A Lovász matrix for a compass model on a pentagon

Each site has a spin ½ with Pauli matrices X, Y, Z, and a string is a product of these. Enclose the lowest eigenvalue E₀ of
  (a) H = −3X₁X₂ + Z₁Z₅ + Y₂Y₃ + Z₃Z₄ + X₄X₅
  (b) H = −2Y₁Y₂ − 3X₁X₅ − 2Z₂Z₃ − X₃X₄ − 2Z₄Z₅

Bounds are rounded outwards (lower ones down, upper ones up). Percentages come from the rounded numbers as printed.

(a) These terms anticommute:
  X₁X₂ with Z₁Z₅, Y₂Y₃
  Z₁Z₅ with X₄X₅
  Y₂Y₃ with Z₃Z₄
  Z₃Z₄ with X₄X₅
On any set of mutually anticommuting strings P, Σ⟨P⟩² ≤ 1, because the operator Σ⟨P⟩P has the mean Σ⟨P⟩² and squares to that same number. These inequalities can be added with weights. The weighted sets
  4 × {X₁X₂, Y₂Y₃}
  3 × {Z₃Z₄, X₄X₅}
  4 × {X₁X₂, Z₁Z₅}
add up to 8⟨X₁X₂⟩² + 4⟨Z₁Z₅⟩² + 4⟨Y₂Y₃⟩² + 3⟨Z₃Z₄⟩² + 3⟨X₄X₅⟩² ≤ 11. By Cauchy–Schwarz, with each squared coupling divided by its coefficient in that sum,
  ⟨H⟩² ≤ 11·(9/8 + 1/4 + 1/4 + 1/3 + 1/3) = 605/24,
so E₀ ≥ −11√30/12 ≥ −5.0208.

The strings Z₁Z₅, X₄X₅, Z₃Z₄, Y₂Y₃, X₁X₂ form an odd cycle in which only neighbours anticommute, so such sets need not be optimal. Write H = Σ hₖPₖ, in the order of H's terms. For a real symmetric N ⪰ 0, the operator Σ NₖₗPₖPₗ is a sum of squares, and the entries of anticommuting pairs drop out of it. With Nₖₗ = −4hₖhₗ for commuting pairs, take N =
  [16, −3, −2, 12, 12]
  [−3, 5, −4, −4, 0]
  [−2, −4, 5, 0, −4]
  [12, −4, 0, 10, 8]
  [12, 0, −4, 8, 11]
It is positive semidefinite, since
  xᵀNx = (1/5)(−3x₁ + 5x₂ − 4x₃ − 4x₄)² + (1/45)(−22x₁ + 9x₃ − 16x₄ − 20x₅)² + (2/45)(8x₁ + 5x₄ + 4x₅)² + (1/15)(3x₁ + 4x₅)² + (1/3)x₅².
All cross terms cancel in 4H² + Σ NₖₗPₖPₗ = 4·13 + 47. So H² ≤ 99/4 and E₀ ≥ −3√11/2 ≥ −4.9750.

For an upper bound, take these blocks side by side (unnormalized, with Z = 1 on ↑):
  4|↑↑↑⟩ + |↑↓↓⟩ + 3|↓↓↑⟩ on sites 1, 2 and 3, with ⟨Z₁⟩ = 4/13, ⟨Z₃⟩ = ⟨X₁X₂⟩ = 12/13, ⟨Y₂Y₃⟩ = −4/13
  |↑↑⟩ − 3|↓↓⟩ on sites 4 and 5, with ⟨Z₄⟩ = ⟨Z₅⟩ = −4/5, ⟨X₄X₅⟩ = −3/5
A term's mean is the product of its parts' means in the blocks. This gives ⟨H⟩ = −3·(12/13) + (4/13)·(−4/5) − 4/13 + (12/13)·(−4/5) − 3/5 = −303/65 ≤ −4.6615.

Hence −4.9750 ≤ E₀ ≤ −4.6615, a gap of 6.7% of the trial energy's depth below the spectrum's mean (at 0). Numerically (uncertified) E₀ ≈ −4.7080, so the lower bound has 85% of the slack.

(b) These terms anticommute:
  Y₁Y₂ with X₁X₅, Z₂Z₃
  X₁X₅ with Z₄Z₅
  Z₂Z₃ with X₃X₄
  X₃X₄ with Z₄Z₅
The weighted sets
  1 × {Y₁Y₂, Z₂Z₃}
  1 × {Z₂Z₃, X₃X₄}
  1 × {Y₁Y₂, X₁X₅}
  2 × {X₁X₅, Z₄Z₅}
add up to 2⟨Y₁Y₂⟩² + 3⟨X₁X₅⟩² + 2⟨Z₂Z₃⟩² + ⟨X₃X₄⟩² + 2⟨Z₄Z₅⟩² ≤ 5. By Cauchy–Schwarz,
  ⟨H⟩² ≤ 5·(4/2 + 9/3 + 4/2 + 1 + 4/2) = 50,
so E₀ ≥ −5√2 ≥ −7.0711.

The strings X₁X₅, Z₄Z₅, X₃X₄, Z₂Z₃, Y₁Y₂ form an odd cycle in which only neighbours anticommute, so such sets need not be optimal. With Nₖₗ = −4hₖhₗ for commuting pairs, take N =
  [17, −2, 8, −8, −16]
  [−2, 25, −24, −12, 11]
  [8, −24, 26, 8, −16]
  [−8, −12, 8, 11, 3]
  [−16, 11, −16, 3, 19]
It is positive semidefinite, since
  xᵀNx = (1/11)(−8x₁ − 12x₂ + 8x₃ + 11x₄ + 3x₅)² + (2/1221)(76x₁ − 84x₂ + 111x₃ − 100x₅)² + (1/481)(−10x₁ + 13x₂ + 19x₅)² + (1/1599)(−38x₁ + 41x₅)² + (25/41)x₁².
All cross terms cancel in 4H² + Σ NₖₗPₖPₗ = 4·22 + 98. So H² ≤ 93/2 and E₀ ≥ −√186/2 ≥ −6.8191.

For an upper bound, take these blocks side by side:
  7|↑↑↑⟩ − 2i|↑↑↓⟩ − 2|↑↓↑⟩ − 6i|↓↑↑⟩ + 3|↓↑↓⟩ + i|↓↓↑⟩ − 3|↓↓↓⟩ on sites 1, 4 and 5, with ⟨Y₁⟩ = −19/28, ⟨X₄⟩ = −29/56, ⟨X₁X₅⟩ = 39/56, ⟨Z₄Z₅⟩ = 19/28
  5|↑↑⟩ − 2|↑↓⟩ − 2i|↓↑⟩ + 5i|↓↓⟩ on sites 2 and 3, with ⟨Y₂⟩ = ⟨X₃⟩ = −20/29, ⟨Z₂Z₃⟩ = 21/29
This gives ⟨H⟩ = −2·(−19/28)·(−20/29) − 3·(39/56) − 2·(21/29) − (−20/29)·(−29/56) − 2·(19/28) ≤ −6.1878.

Hence −6.8191 ≤ E₀ ≤ −6.1878, a gap of 10% of the trial energy's depth below the spectrum's mean (at 0). Numerically E₀ ≈ −6.3246, so the lower bound has 78% of the slack.